The hyperfine ground state of a trapped electron with 110 nuclei

A spin 1/2, S₁, has H = Σ A S₁·I (model values, MHz) with 6 × ²³Na (I = 3/2, A = 50), 8 × ²³Na (I = 3/2, A = 30), 12 × ³⁵Cl (I = 3/2, A = 24), 12 × ²³Na (I = 3/2, A = 20), 12 × ¹⁹F (I = 1/2, A = 10), 12 × ¹⁹F (I = 1/2, A = 6), 24 × ³⁹K (I = 3/2, A = 2) and 24 × ³⁹K (I = 3/2, A = 1). Bound the lowest energy E₀.

Bounds are rounded outwards (lower ones down, upper ones up), term by term in the sums for δ and for the coupled state. Errors come from the printed bounds.

E₀ is at least the sum of the minima of H's parts, and for spins a ≤ b a dot product lies between −a(b+1) and ab. Nucleus by nucleus, E₀ ≥ −6×50×(1/2)×(3/2 + 1) − 8×30×(1/2)×(3/2 + 1) − 12×24×(1/2)×(3/2 + 1) − 12×20×(1/2)×(3/2 + 1) − 12×10×(1/2)×(1/2 + 1) − 12×6×(1/2)×(1/2 + 1) − 24×2×(1/2)×(3/2 + 1) − 24×1×(1/2)×(3/2 + 1) = −1569.

Call the groups' total spins S₂ to S₉. A star of bonds has no sign problem, so by Perron–Frobenius the ground state has each at its largest size, K = 6×3/2 = 9 for S₂, 8×3/2 = 12 for S₃, 12×3/2 = 18 for S₄, 12×3/2 = 18 for S₅, 12×1/2 = 6 for S₆, 12×1/2 = 6 for S₇, 24×3/2 = 36 for S₈ and 24×3/2 = 36 for S₉. Lieb–Mattis gives its total spin, S = |9 + 12 + 18 + 18 + 6 + 6 + 36 + 36 − 1/2| = 281/2. The collinear state gives E₀ ≤ −(1/2)×(50×9 + 30×12 + 24×18 + 20×18 + 10×6 + 6×6 + 2×36 + 1×36) = −903, and group by group E₀ ≥ −50×(1/2)×(9 + 1) − 30×(1/2)×(12 + 1) − 24×(1/2)×(18 + 1) − 20×(1/2)×(18 + 1) − 10×(1/2)×(6 + 1) − 6×(1/2)×(6 + 1) − 2×(1/2)×(36 + 1) − 1×(1/2)×(36 + 1) = −974.5.

Slice the couplings into nested layers, each with one coupling to a sum of spins S(…):
  20 S₁·S₂ ≥ −20×(1/2)×(9 + 1) = −100
  6 S₁·S(2,3) ≥ −6×(1/2)×(21 + 1) = −66
  4 S₁·S(2,3,4) ≥ −4×(1/2)×(39 + 1) = −80
  10 S₁·S(2,3,4,5) ≥ −10×(1/2)×(57 + 1) = −290
  4 S₁·S(2…6) ≥ −4×(1/2)×(63 + 1) = −128
  4 S₁·S(2…7) ≥ −4×(1/2)×(69 + 1) = −140
  S₁·S(2…8) ≥ −1×(1/2)×(105 + 1) = −53
  S₁·S(2…9) ≥ −1×(1/2)×(141 + 1) = −71
So E₀ ≥ −928.

For spin 1/2 and A > 0 the ground state has every group up and the central spin down, mixed with single flip-flops. Its energy is −ΣAK/2 − δ, where the secular equation reads δ = Σ A²K/(2ΣAK + 2δ − A). Here 2ΣAK = 3612 and A²K = 50²×9 = 22500, 30²×12 = 10800, 24²×18 = 10368, 20²×18 = 7200, 10²×6 = 600, 6²×6 = 216, 2²×36 = 144, 1²×36 = 36. The right side falls with δ, so upper and lower bounds alternate, starting from half the largest A:
  δ ≤ 25 gives δ ≥ 22500/3612 + 10800/3632 + 10368/3638 + 7200/3642 + 600/3652 + 216/3656 + 144/3660 + 36/3661 ≥ 6.22 + 2.97 + 2.84 + 1.97 + 0.16 + 0.05 + 0.03 + 0.009 = 14.249
  δ ≥ 14.249 gives δ ≤ 22500/3590.498 + 10800/3610.498 + 10368/3616.498 + 7200/3620.498 + 600/3630.498 + 216/3634.498 + 144/3638.498 + 36/3639.498 ≤ 6.27 + 3 + 2.87 + 1.99 + 0.17 + 0.06 + 0.04 + 0.01 = 14.41
  δ ≤ 14.41 gives δ ≥ 22500/3590.82 + 10800/3610.82 + 10368/3616.82 + 7200/3620.82 + 600/3630.82 + 216/3634.82 + 144/3638.82 + 36/3639.82 ≥ 6.265 + 2.991 + 2.866 + 1.988 + 0.165 + 0.059 + 0.039 + 0.009 = 14.382
  δ ≥ 14.382 gives δ ≤ 22500/3590.764 + 10800/3610.764 + 10368/3616.764 + 7200/3620.764 + 600/3630.764 + 216/3634.764 + 144/3638.764 + 36/3639.764 ≤ 6.267 + 2.992 + 2.867 + 1.989 + 0.166 + 0.06 + 0.04 + 0.01 = 14.391
So E₀ ≥ −(3612/4 + 14.391) = −917.391, and E₀ ≤ −917.382.

From above, couple spins of sizes a and b to c (a ⊗ b → c), step by step. In a coupled state Sᵢ acts as gᵢS(X) (projection theorem), with g = 1 at first. Joining X to Y adds the energy G times the product S(X)·S(Y), where G = Σ A gᵢgⱼ over the bonds between them:
  Align S(2,3,4,5) to 57: g = 3/19 for spin 9, 4/19 for spin 12 and 6/19 for spin 18.
  Align S(6,7,8,9) to 84: g = 1/14 for spin 6 and 3/7 for spin 36.
  S₁ with S(2,3,4,5), 1/2 ⊗ 57 → 113/2: product (3248.75 − 0.75 − 3306)/2 = −29, G = 50×(3/19) + 30×(4/19) + 24×(6/19) + 20×(6/19) = 534/19, energy −15486/19; g scales by (0.75 − 29)/3248.75 = −1/115 and 116/115.
  S(1…5) with S(6,7,8,9), 113/2 ⊗ 84 → 281/2: product (19880.75 − 3248.75 − 7140)/2 = 4746, G = 10×(−1/115)×(1/14) + 6×(−1/115)×(1/14) + 2×(−1/115)×(3/7) + 1×(−1/115)×(3/7) = −17/805, energy < −100.22.
So E₀ ≤ −15486/19 − 100.22 < −915.27, with S = 281/2.

Diagonalizing 9 states certifies −917.3865 ≤ E₀ ≤ −917.3864 MHz. Measured from the upper end, and relative to the 14.3864 that it gains below the collinear state, the errors are 4529% for nuclei, 397% for groups, 74% for layers, 0.032% for δ's lower bound on E₀ and 15% for the coupled state. At total Sᶻ = 281/2, ⟨Sᶻ⟩ ≈ −0.492 for S₁, 8.997 for S₂, 11.998 for S₃, 17.998 for S₄, 17.999 for S₅, 6.000 for S₆, 6.000 for S₇, 36.000 for S₈ and 36.000 for S₉.